Saturation field of competing exchange on the stacked dice lattice, J = (0.8, −2, 1)

Spins 1/2 sit on the infinite stacked dice lattice (identical layers directly above each other). Its 3D cell has three sites (A, B1, B2), and B1(1,0,0) is B1 shifted by (1,0,0) cells. Each cell's nine bonds form three symmetry classes:
class 1, J₁ = 0.8: A–B1, A–B1(1,0,0), A–B1(0,1,0), A–B2, A–B2(−1,0,0), A–B2(0,−1,0) (in a layer, making sheets)
class 2, J₂ = −2: B1–B1(0,0,1), B2–B2(0,0,1) (between layers, making chains)
class 3, J₃ = 1: A–A(0,0,1) (between layers, making chains)
H = Σ J Sᵢ·Sⱼ − h Σ Sᶻᵢ counts each bond once, with ħ = 1. Bound h*, the least h at which the fully polarized state is a ground state.

Bounds are rounded outwards (lower ones down, upper ones up). Gaps come from the printed bounds.

Let p₁, p₂, p₃ average the singlet projector Π = 1/4 − S·S by class, and n average ν = 1/2 − Sᶻ. A cell's energy exceeds the polarized state's by −4.8 p₁ + 4p₂ − p₃ + 3hn. Since 0 ≤ Πᵢⱼ ≤ νᵢ + νⱼ, and the antiferromagnetic couplings sum to 6.8 at A and 2.4 at B1, h* ≤ 6.8.

Give a magnon, or one flipped spin, the amplitudes u = 6, −1, −1 on A, B1, B2, changing sign with each step along the third axis. A bond's Π is then (Δu)²/2, and by class Σ(Δu)² is 6 × 7² = 294, 2 × 2² = 8 and 144. So h* ≥ (0.8 × 294 − 2 × 8 + 144)/(2 × 38) = 454/95 > 4.778.

This optimized state lies below the polarized one for h under its entry, by interval arithmetic.
state | h* ≥
one magnon, with Bloch phases (0°, 0°, 180°) per cell | 4.779
A search for compact bound states of two, three or four magnons found none that beats one magnon.

Spread the coefficients of −4.8 p₁ + 4p₂ − p₃ + 3hn over a cluster to make an operator W, perhaps with added terms whose weights cancel over equivalent places. If W ≥ 0, then summing its symmetry copies shows that no state lies below the polarized one, so h* ≤ h. Here is one of 11 clusters tried with tuned weights, the best trade-off of bound and simplicity in its size range:
I, a square: A, B1, B1(0,0,1), A(0,0,1)
The table has the best h at which a search by Newton's method certified each, to 0.001, with the number of free weights in brackets.
cluster | sites | equal weights | tuned weights | added pair terms | added three-site terms | gap relative to 4.779 | seconds
I | 4 | 4.780 | none free | none free | none free | 0.021% | <0.1

At h = 4.79, number the sites of I from 1 to 4 and share out these weights evenly:
Π, class 1, total −4.8: −4.8 over 1–2, 3–4
Π, class 2, total 4: 4 over 2–3
Π, class 3, total −1: −1 over 1–4
ν, A sites, total 4.79: 4.79 over 1, 4
ν, B sites, total 9.58: 9.58 over 2, 3
With 1 to 4 flipped spins, W's lowest levels are 0.0052, 1.6, 7.9, 14. Interval Cholesky factorization proves W ≥ 0.0051 outside the polarized state, where it vanishes, so h* ≤ 4.79. The table's 4.780 comes from a separate certificate at that h, with equal weights.

The best upper bound is the table's entry for I with equal weights, whose certificate isn't printed. So 4.779 ≤ h* ≤ 4.780. The two sides are only 0.001 apart.